Glauber dynamics of a lattice gas on the anisotropic honeycomb lattice

Every site of the anisotropic honeycomb lattice (each site has 2 zigzag bonds and 1 vertical bond) has a particle (●) or none (○). A configuration's weight has a factor 1/4 per zigzag bond with both ends occupied, 0 per vertical bond with both ends occupied and 1/2 per particle. At rate 1 each site is redrawn given the rest. Bound the generator's least nonzero decay rate Δ, for all large periodic systems whose sides are multiples of 6 cells.

All bounds and ranges are rounded outwards (lower limits down, upper ones up). The percentage width comes from the printed bounds.

Dobrushin's bound. A one-site difference between two coupled copies heals at rate 1. It spreads to a neighbour no faster than its influence, the total variation by which it changes that neighbour's law. So Δ ≥ 1 − Σ influence. Throughout, outside neighbours are treated as independent, even if shared or adjacent, which only adds cases. A site's law, as one neighbour (the partner) changes, with one row for each value of its odds:
other neighbours | odds ●:○ without the partner | P(●) if the partner is ●, ○ | influence
zigzag bond:
zigzag ●, vertical ● | 0:1 | 0, 0 | 0
zigzag ●, vertical ○ | 1:8 | 1/33, 1/9 | 8/99
zigzag ○, vertical ○ | 1:2 | 1/9, 1/3 | 2/9
vertical bond:
zigzag ●● | 1:32 | 0, 1/33 | 1/33
zigzag ●○ | 1:8 | 0, 1/9 | 1/9
zigzag ○○ | 1:2 | 0, 1/3 | 1/3
Here 1 − (2·2/9 + 1·1/3) gives Δ ≥ 2/9.

Pairs. Minus the generator is a sum H of projectors hₓ = 1 − (conditional average over site x), which commute unless adjacent, so H² ≥ H + Σ{h,h′} over bonds. Also {h,h′} ≥ −c(h + h′), with c the two sites' maximal correlation given the rest. The largest distinct values:
bond | their odds without each other | joint weights | c²
zigzag | 1:2, 1:2 | [[1,8], [8,16]] | 48²/(9·24·9·24) = 4/81
vertical | 1:2, 1:2 | [[0,1], [1,2]] | 1²/(1·3·1·3) = 1/9
So the largest c on each bond equals the largest influence, and this gains nothing on Dobrushin.

The coefficient of h may depend on the other sites, which h leaves alone. An exact check shows {h,h′} + ah + a′h′ ≥ 0 with these a, listed by the site's odds without its partner, for partner ●, ○ (a dash where h vanishes):
zigzag bond: 1:8 → 0.33, 0.08; 1:2 → 0.51, 0.18
vertical bond: 1:32 → –, 0.04; 1:8 → –, 0.12; 1:2 → –, 0.34
Over its bonds, a site's a add up to 2·0.33 + 0.04 = 0.7 amid zigzag ●●, vertical ○; 0.08 + 0.51 + 0.12 = 0.71 amid zigzag ●○, vertical ○; 2·0.18 + 0.34 = 0.7 amid zigzag ○○, vertical ○. The largest possible sum is 0.71, so Δ ≥ 0.29.

Clusters. A semidefinite program shares the products in H² among the bonds and the connected sets of k sites, so that each set's Σb{h,h′} + Σah is ≥ 0 for every boundary. Then Δ ≥ 1 − Σa, summed over the sets that contain a site.
k | shapes | boundary cases | Δ ≥ (each a constant) | Δ ≥ (each a depends on the neighbours) | unknowns in the latter | seconds
2 | 2 | 11 | 0.222 | 0.315 | 7 | 0.01
3 | 2 | 40 | 0.326 | 0.382 | 30 | 0.04
4 | 5 | 127 | 0.395 | 0.417 | 77 | 0.2
5 | 8 | 454 | 0.417 | 0.431 | 207 | 3
Without the positive products of non-neighbours, k = 5 gives 0.356.

Upper bound. Δ ≤ ⟨H²⟩/⟨H⟩ for any test function. Take Σεₓuₓ, with u = 1, 0 on ●, ○ and ε alternating in sign. With dₓ = hₓuₓ, the ratio is 1 + 2Σ_bonds Re(ε*ε′)⟨dd′⟩/Σ_sites |ε|²⟨d²⟩. Each average lies between its extremes over all boundary conditions of a surrounding patch:
patch | ⟨d²⟩ | ⟨dd′⟩ zigzag | ⟨dd′⟩ vertical | Δ ≤
6 sites (0.01 s) | 0.113 to 0.199 | 0.0152 to 0.0401 | 0.0258 to 0.0556 | 0.718
10 sites (0.02 s) | 0.113 to 0.153 | 0.0154 to 0.0327 | 0.0265 to 0.05 | 0.626
14 sites (0.04 s) | 0.119 to 0.151 | 0.0157 to 0.0226 | 0.0275 to 0.0353 | 0.610
20 sites (0.6 s) | 0.137 to 0.151 | 0.0181 to 0.0223 | 0.0303 to 0.0353 | 0.560
Per cell, the last is 1 + (−4·0.0181 − 2·0.0303)/(2·0.151). So 0.431 ≤ Δ ≤ 0.560, a width of 23% of the upper bound.